Ground-state phase diagram of the Ising model on the lattice of A15 chains

The infinite lattice of A15 chains has sites (0,2,−1), (2,−1,0), (2,1,0), (0,2,1), (−1,0,2), (1,0,2), repeated with periods (4,0,0), (0,4,0) and (0,0,4), with metric R² = x² + y² + z². Each site has a spin σ = ±1, and H = Σ J σᵢσⱼ, counting each pair once, with couplings labelled by symmetry class.

class | R² | example | pairs per site
1 | 4 | (2,−1,0) to (2,1,0) | 1
2 | 6 | (2,1,0) to (0,2,1) | 4
4 | 16 | (−2,1,0) to (2,1,0), no site at its midpoint | 2

Bound the ground-state energy per site, E₀, for all real J₁, J₂ and J₄.

With spatial averages C = ⟨σᵢσⱼ⟩, the energy per site is E = J₁C₁ + 4J₂C₂ + 2J₄C₄. An inequality that holds in every state of a small cluster can be averaged over all the cluster's symmetry images. That makes it a linear constraint on these moments in any configuration, periodic or not. Below, a, b, c, … are the values on a cluster's sites, in order, and brackets give the classes of their pairs.

On the triangle a (−2,1,0), b (2,1,0), c (0,2,1) [ac, bc in class 2; ab in 4], ⟨(a+b−c)²⟩ = 3 − 4C₂ + 2C₄ ≥ 1, as the sum is odd, so L₁ = 1 − 2C₂ + C₄ ≥ 0.
On the sites of L₁, (a+b+c)² ≥ 1 gives L₂ = 1 + 2C₂ + C₄ ≥ 0.
On the equilateral triangle a (2,1,0), b (0,2,1), c (1,0,2) [all pairs in class 2], (a+b+c)² ≥ 1 gives L₃ = 1 + 3C₂ ≥ 0.
On (2,−1,0), (2,1,0), (1,0,2) [ab in 1; ac, bc in 2], (a+b−c)² ≥ 1 gives L₄ = 1 + C₁ − 2C₂ ≥ 0.
On the sites of L₄, (a+b+c)² ≥ 1 gives L₅ = 1 + C₁ + 2C₂ ≥ 0.
On (−2,1,0), (2,1,0), (1,0,2) [bc in 2; ac in a further class 3, with R² = 14; ab in 4], (b+c−a)² ≥ 1 gives 1 + C₂ − C₄ − C₃ ≥ 0. On a (2,−1,0), b (2,1,0), c (0,2,1), d (1,0,2), e (3,0,2) [ab, de in 1; ad, ae, bc, bd, be, cd in 2; ac, ce in 3], ⟨(a+b+c+d+e)²⟩ = 5 + 4C₁ + 12C₂ + 4C₃ ≥ 1, so 1 + C₁ + 3C₂ + C₃ ≥ 0. Adding these two cancels C₃ and leaves L₆ = 2 + C₁ + 4C₂ − C₄ ≥ 0.
On a (−1,0,−2), b (1,0,−2), c (0,−2,−1), d (0,2,−1), e (−2,−1,0), f (2,−1,0), g (−2,1,0), k (2,1,0), l (0,−2,1), m (0,2,1), o (−1,0,2), p (1,0,2), add these lines, whose means follow the arrows:
  −(ab + cl + dm + eg + fk + op) → −6C₁
  ac + ad + ae + ag + bc + bd + bf + bk + ce + cf + dg + dk + el + eo + fl + fp + gm + go + km + kp + lo + lp + mo + mp → 24C₂
  ao + bp + cd + ef + gk + lm → 6C₄
Over 2¹² states the least sum is −12, so L₇ = 2 − C₁ + 4C₂ + C₄ ≥ 0.

These, with the obvious 1 − C₁ ≥ 0 and 1 − C₄ ≥ 0, enclose a polytope with 10 vertices. As E is linear, its least value at a vertex bounds E₀ from below.

vertex | k with Lₖ = 0 | C₁ | C₂ | C₄ | E
I | 1, 4 | 1 | 1 | 1 | J₁ + 4J₂ + 2J₄
II | 3 | 1 | −1/3 | 1 | (3J₁ − 4J₂ + 6J₄)/3
III | 3, 6 | 1/3 | −1/3 | 1 | (J₁ − 4J₂ + 6J₄)/3
IV | 4, 5, 6 | −1 | 0 | 1 | 2J₄ − J₁
V | 3, 7 | 1 | −1/3 | 1/3 | (3J₁ − 4J₂ + 2J₄)/3
VI | 2, 3, 7 | 1/3 | −1/3 | −1/3 | (J₁ − 4J₂ − 2J₄)/3
VII | 3, 5, 6 | −1/3 | −1/3 | 1/3 | (2J₄ − J₁ − 4J₂)/3
VIII | 2, 3, 5 | −1/3 | −1/3 | −1/3 | (−J₁ − 4J₂ − 2J₄)/3
IX | 1, 2, 7 | 1 | 0 | −1 | J₁ − 2J₄
X | 1, 2, 4, 5 | −1 | 0 | −1 | −J₁ − 2J₄

Periodic structures realize these:
I: σ = +1 everywhere.
II: σ = −1 only where y ≡ 1 mod 2 (6-site cell).
III: σ = −1 only where x ≡ 0, 3 mod 4 (6-site cell).
IV: σ = −1 only where x + y − z ≡ 1 mod 4 (6-site cell).
V: σ = −1 only at (2,−1,0), (2,1,0), (2,3,0), (1,0,2), (3,0,2), (2,1,4), with periods (4,0,0), (0,4,4), (0,4,−4) (12-site cell).
VI: σ = −1 only where 3y + z ≡ 1, 2, 3 mod 8 (12-site cell).
VII: σ = −1 only at (3,0,−2), (0,2,−1), (2,−1,0), (0,2,1), (3,0,2), (2,1,4), with periods (4,0,0), (0,4,4), (0,4,−4) (12-site cell).
VIII: σ = −1 only where 2x + y + z ≡ 0, 1, 3 mod 8 (12-site cell).
IX: σ = −1 only at (0,2,−1), (2,−1,0), (2,1,0), (2,3,0), (2,5,0), (0,2,1), (−1,0,2), (1,0,2), (3,0,2), (5,0,2), (0,2,3), (0,2,5), with periods (4,4,4), (4,−4,4), (−4,4,4) (24-site cell).
X: σ = −1 only at (−1,0,−2), (3,0,−2), (0,−2,−1), (2,−1,0), (−2,1,0), (2,3,0), (0,2,1), (1,0,2), (5,0,2), (0,−2,3), (2,1,4), (0,2,5), with periods (4,4,4), (4,−4,4), (−4,4,4) (24-site cell).

As all 10 are realized, the bound is always exact. A realized vertex is a ground state wherever no adjacent vertex (in brackets) is lower, for example:
IV: J₁ + 2J₂ ≥ 0 (I), J₁ ≥ J₂ (III), J₁ ≥ 2J₂ + 2J₄ (VII), J₄ ≤ 0 (X).
V: J₄ ≥ 0 (II), J₁ + 2J₄ ≤ 0 (VI), J₂ ≥ 2J₄ (IX).
VI: J₁ + 2J₄ ≥ 0 (V), J₁ ≤ 0 (VIII), J₁ + 2J₂ ≥ 2J₄ (IX).
VII: J₁ + 2J₄ ≥ 0 (III), 2J₂ + 2J₄ ≥ J₁ (IV), J₄ ≤ 0 (VIII).
VIII: J₁ ≥ 0 (VI), J₄ ≥ 0 (VII), 2J₂ ≥ J₁ + 2J₄ (X).
IX: J₂ + J₄ ≥ 0 (I), 2J₄ ≥ J₂ (V), 2J₄ ≥ J₁ + 2J₂ (VI), J₁ ≤ 0 (X).
X: J₁ + 2J₂ + 2J₄ ≥ 0 (I), J₄ ≥ 0 (IV), J₁ + 2J₄ ≥ 2J₂ (VIII), J₁ ≥ 0 (IX).

The last table starts from the box in which each moment has its own range, and admits the Lₖ by cluster size. It counts the region's vertices and those that a structure realizes. The searches whose results were kept took 0.9 s.

inequalities | vertices | realized | relative volume
none | 8 | 1 | 3.60
up to 3 sites | 8 | 6 | 1.02
up to 5 sites | 9 | 8 | 1.01
up to 12 sites | 10 | 10 | 1.00